Certifying the spin gap of an acyclic C₁₀H₁₂ non-Kekulé diradical in the Pariser–Parr–Pople model

The molecule is C₁₀H₁₂, with the SMILES [CH2]C=CC(=C)C([CH2])=CC=C. Its 10 carbons, numbered in that order, have one π orbital each, and the nine bonds are 1–2–3–4–5, 6–7, 8–9–10, 4–6 and 6–8. The Hamiltonian is H = −t Σ hᵢⱼ + U Σ nᵢ↑nᵢ↓ + Σ Vᵢⱼ(nᵢ − 1)(nⱼ − 1), where hᵢⱼ = Σσ (c†ᵢσ cⱼσ + h.c.) hops along a bond. Here t = 2.4 eV and U = 11.13 eV. The geometry is idealized as flat, with bonds of 1.4 Å and 120° angles; 1–2–3–4, 2–3–4–6, 3–4–6–8, 4–6–8–9 and 6–8–9–10 are trans. The last sum has each pair of atoms once. At r Å apart, Vᵢⱼ is the Mataga–Nishimoto form U/(1 + Ur/14.4) rounded to 0.01 eV, which at the shortest distances gives 5.35 eV at 1.40 Å, 3.87 eV at 2.425 Å and 3.52 eV at 2.80 Å.

For 10 π electrons in this finite lattice model, E(S) is the lowest energy with total spin S. Which spin lies lowest, and by how much?

Bounds are rounded outwards (lower ones down, upper ones up). Gaps and ratios come from the rounded numbers.

The Hückel levels are ±5.1042, ±3.7834, ±2.8731, ±1.7939 and 0 (twice) eV, so 10 free electrons leave an open shell, with two in the two orbitals at 0 eV. That level is spanned by |1⟩ − |3⟩ + |5⟩ and |7⟩ − |8⟩ + |10⟩, which share no atom. Atoms 1, 3, 5, 6 and 9 form one sublattice, against five in the other, so Ovchinnikov's rule suggests S = 0. The table has the first four of the six possible spins.

S | multiplets | free electrons | E(S) ≤ (Lanczos vector)
0 | 19,404 | −27.11 | −16.231
1 | 29,700 | −27.11 | −16.140
2 | 12,375 | −23.52 | −13.977
3 | 1,925 | −17.78 | −10.415

The trial states suggest Δ = E(1) − E(0) ≈ 0.091 eV, but a positive lower bound on Δ needs a lower bound on E(1) above −16.231 eV. We minimize ⟨H⟩ over moments for which ⟨A†B⟩ is a positive semidefinite matrix, and verify the dual solution in interval arithmetic. The sector enters as ⟨A†Z⟩ = 0 for Z = Σnᵢ − 10 and the total Sᶻ − S and S⁺, which annihilate a multiplet's top state. Moments are averaged over particle–hole conjugation and the symmetry (1↔10, 2↔9, 3↔8, 4↔6, 5↔7). Rung 0 draws A and B from 1, cᵢσ, nᵢ, nᵢ↑nᵢ↓, cᵢ↑cᵢ↓ and the spins Sᵢ, and each later rung adds a family, all together with adjoints, spin-rotated images and i ↔ j.

rung | added | moments | seconds | E(0) ≥ | E(1) ≥ | Δ ≥ | Δ ≤
0 | – | 120 and 205 | 0.2 | −27.110 | −27.110 | −10.879 | 10.970
1 | nᵢ↓cᵢ↑ on the 10 atoms | 155 and 275 | 0.2 | −19.288 | −18.628 | −2.397 | 3.148
2 | c†c and cc on all 45 pairs (the D, Q and G conditions) | 855 and 2165 | 23 | −16.699 | −16.417 | −0.186 | 0.559
3 | Sᶻᵢcⱼ↑ + S⁻ᵢcⱼ↓ on the 9 bonds | 931 and 2308 | 25 | −16.541 | −16.378 | −0.147 | 0.401
4 | nᵢcⱼ↑ on the 9 bonds | 1059 and 2565 | 29 | −16.499 | −16.357 | −0.126 | 0.359
5 | c†ⱼ↓cᵢ↑cᵢ↓ on the 9 bonds | 1239 and 2926 | 34 | −16.453 | −16.327 | −0.096 | 0.313
6 | Sᶻᵢcₖ↑ + S⁻ᵢcₖ↓ on the 10 pairs i, k two bonds apart | 1494 and 3474 | 43 | −16.421 | −16.288 | −0.057 | 0.281

No rung proves Δ > 0: the last leaves 0.148 eV between the bounds on E(1), which is 1.6 times the expected gap. The differences of each rung's two lower bounds, 0.660, 0.282, 0.163, 0.142, 0.126 and 0.133 eV from rung 1 on, are only estimates. At rung 2, a rotation-invariant mixture with only ⟨S²⟩ ≥ 2 has 855 moments and gives E(1) ≥ −16.675 eV, a loss of 0.258 eV. Keeping Sᶻ = 1 but dropping the condition on S⁺ gives −16.419 eV, a loss of 0.002 eV.

Some uncertified moments at rung 6, beside the symmetry-averaged trial states', are:

moment | S = 0, optimum | S = 0, trial | S = 1, optimum | S = 1, trial
⟨Sᶻ₁⟩ | 0.000 | 0.000 | 0.214 | 0.220
⟨Sᶻ₂⟩ | 0.000 | 0.000 | −0.071 | −0.081
⟨Sᶻ₃⟩ | 0.000 | 0.000 | 0.209 | 0.224
⟨Sᶻ₄⟩ | 0.000 | 0.000 | −0.048 | −0.057
⟨Sᶻ₅⟩ | 0.000 | 0.000 | 0.196 | 0.194
⟨h₁₂⟩ | 1.363 | 1.393 | 1.355 | 1.374
⟨h₂₃⟩ | 1.037 | 1.011 | 1.043 | 1.029
⟨h₃₄⟩ | 0.982 | 0.968 | 0.962 | 0.949
⟨h₄₅⟩ | 1.265 | 1.282 | 1.285 | 1.324
⟨h₄₆⟩ | 0.695 | 0.680 | 0.666 | 0.619
electrons per orbital at −2.8731 | 1.856 | 1.856 | 1.854 | 1.851
electrons per orbital at −1.7939 | 1.766 | 1.763 | 1.760 | 1.779
electrons per orbital at 0.0000 | 1.000 | 1.000 | 1.000 | 1.000
electrons per orbital at 1.7939 | 0.234 | 0.237 | 0.240 | 0.221

For the plain Hubbard model on the same graph, in units of t, the first rungs give these lower bounds on Δ.

model | E(0) ≤ | E(1) ≤ | difference | rung 1 | rung 2 | rung 3 | rung 4
Hubbard, U = 1t | −9.176 | −9.165 | 0.011 | −0.107 | −0.010 | −0.003 | −0.002
Hubbard, U = 2t | −7.475 | −7.446 | 0.029 | −0.318 | −0.053 | −0.030 | −0.027
Hubbard, U = 4t | −5.143 | −5.099 | 0.044 | −0.609 | −0.194 | −0.115 | −0.098